The 1sσ level of BH⁵⁺ at R = 1 bohr

An electron in ℝ³ has H = −½Δ − 5/r_A − 1/r_B in atomic units, with A and B fixed 1 apart. In ξ = r_A+r_B and η = r_B−r_A, 1sσ has axial angular momentum m = 0, no node in ξ and no node in η. We enclose the 1sσ eigenvalue E.

Bounds are rounded outwards (lower ones down, upper ones up). Gaps and percentages come from the printed numbers, unless stated otherwise.

At R = 0 the level is the 1s state of charge 6, at −18. At large R, 1sσ becomes A's n = 1 parabolic state with n₁ = 0, n₂ = 0, at −25/2. The multipole series −25/2 − 1/R estimates −13.5000, without proof.

With E = −2p², 2r_Ar_B(H−E) splits into
X = −∂(ξ²−1)∂ + p²(ξ²−1) − 6ξ on ξ > 1 and Y = −∂(1−η²)∂ + p²(1−η²) − 4η on |η| < 1.
Let α be X's lowest eigenvalue, and β Y's lowest. Both grow with p, and they cancel at the p of 1sσ. So any p and λ with α ≥ λ ≥ −β prove E ≥ −2p², and the reverse inequalities prove the reverse.

For a lower bound take p = 2.61 and λ = −0.95, and put ν = 6/2p = 100/87 and x = 5.22(ξ−1). Expand in Laguerre functions, f = e^(−x/2) Σ cₖLₖ(x). X is the diagonal 10.44(k+1/2) − ν(ν−1) − 6, plus D†D with D = x d/dx + x/2 − 13/87. D†D is a sum of squares that link neighbouring k. Dropping the squares that reach k ≥ 2 can only lower X + 0.95. It leaves a diagonal tail ≥ 20.8 and this form, exact in the proof and rounded here:
−0.001753c₀² + 10.44c₁² + (0.1494c₀ + c₁)².
Gaussian elimination, here and below on the exact form, gives the pivots 0.0206 (c₀), 10.4 (c₁). Each negative one counts an eigenvalue under λ, and with no negative pivot, α ≥ −0.95.

On series Σ (2l+1)uₗPₗ(η) of Legendre polynomials, Y − 0.95 has the form Σ [(2l+1)(l²+l−4.95)uₗ² + 4(l+1)(uₗ−uₗ₊₁)² + 6.8121(l+1)(l+2)(uₗ−uₗ₊₂)²/(2l+3)]. Dropping the squares that reach l ≥ 6 leaves a tail ≥ 37.05 and this symmetric 6×6 band matrix:
l | diagonal | to l+1 | to l+2 | pivot
0 | 3.591 | −4 | −4.541 | 3.59
1 | 11.32 | −8 | −8.175 | 6.87
2 | 41.47 | −12 | −11.68 | 10.9
3 | 100.7 | −16 | −15.14 | 21.4
4 | 183.1 | −20 | – | 73.9
5 | 310.7 | – | – | 263
With no negative pivot, β ≥ 0.95 and E ≥ −2(2.61)² ≥ −13.63.

For an upper bound keep every square, but set the coefficients with k ≥ 2 or l ≥ 6 to zero, which can only raise α and β. At p = 2.59, λ = −0.95 and ν = 300/259, X + 0.95 gives
−0.05336c₀² + 10.31c₁² + (0.1583c₀ + c₁)² + (−0.8417c₁)²,
which is about −0.028 at (c₀, c₁) = (1, 0), so α < −0.95. Y − 0.95 gives Σ [(2l+1)(l²+l−4.95)uₗ² + 4(l+1)(uₗ−uₗ₊₁)² + 6.7081(l+1)(l+2)(uₗ−uₗ₊₂)²/(2l+3)], which is about −3.1 at (u₀, u₁, u₂, u₃, u₄, u₅) = (50, 30, 13, 4, 1, 0). So β < 0.95 and E < −13.41.

Keeping N Laguerre and L Legendre terms, and tuning p, gives these bounds on E. The spreads are the distances between the two bounds on α, and on β, at the true p.
N | L | α spread | β spread | lower | upper | gap/(−E) | time
0 | 0 | – | – | −47.7 | none | – | 5 ms
2 | 2 | 0.0001 | 5 | −35.2 | −10.9 | 180% | 7 ms
2 | 4 | 0.0001 | 0.5 | −15.0 | −13.4 | 12% | 6 ms
2 | 6 | 0.0001 | 0.004 | −13.515 | −13.503 | 0.089% | 6 ms
2 | 8 | 0.0001 | 9×10⁻⁶ | −13.50437 | −13.50402 | 0.0026% | 6 ms
3 | 8 | 2×10⁻⁶ | 9×10⁻⁶ | −13.504099 | −13.504069 | 0.00022% | 6 ms
4 | 10 | 8×10⁻⁸ | 7×10⁻⁹ | −13.50407138 | −13.50407115 | 1.7×10⁻⁶% | 6 ms
The first row, with no squares, solves 2p + 3/p − 9/p² = 10. With long cuts but one whole group of squares omitted, the bound is −28.2 without p²(1−η²) (109% too low), −16.4 without 4(1−η) (21% too low) and −13.558 without D†D (0.40% too low). The estimate −13.5000 was 0.030% too high.

Uncertified, the eigenfunctions of X and Y for 1sσ have ⟨ξ⟩ = 1.197, ⟨ξ²⟩ = 1.473, ⟨η⟩ = 0.795 and ⟨η²⟩ = 0.675. So ⟨1/r_A⟩ = 2(1.197 + 0.795)/(1.473 − 0.675) = 4.99, ⟨1/r_B⟩ = 2(1.197 − 0.795)/(1.473 − 0.675) = 1.01. Their unrounded values give ⟨−½Δ⟩ = 12.5 and, by the virial theorem, dE/dR = 1.0.

Stretching BH⁵⁺ in 1sσ, cuts that reach a gap of 0.01% before rounding give:
R | p | N | L | E
0.5 | 1.3 | 2 | 6 | [−14.501, −14.499]
1 | 2.6 | 2 | 7 | [−13.505, −13.504]
1.5 | 3.8 | 2 | 8 | [−13.169, −13.167]
2.5 | 6.3 | 2 | 10 | [−12.901, −12.900]
4 | 10 | 2 | 13 | [−12.751, −12.749]
8 | 20 | 2 | 17 | [−12.626, −12.624]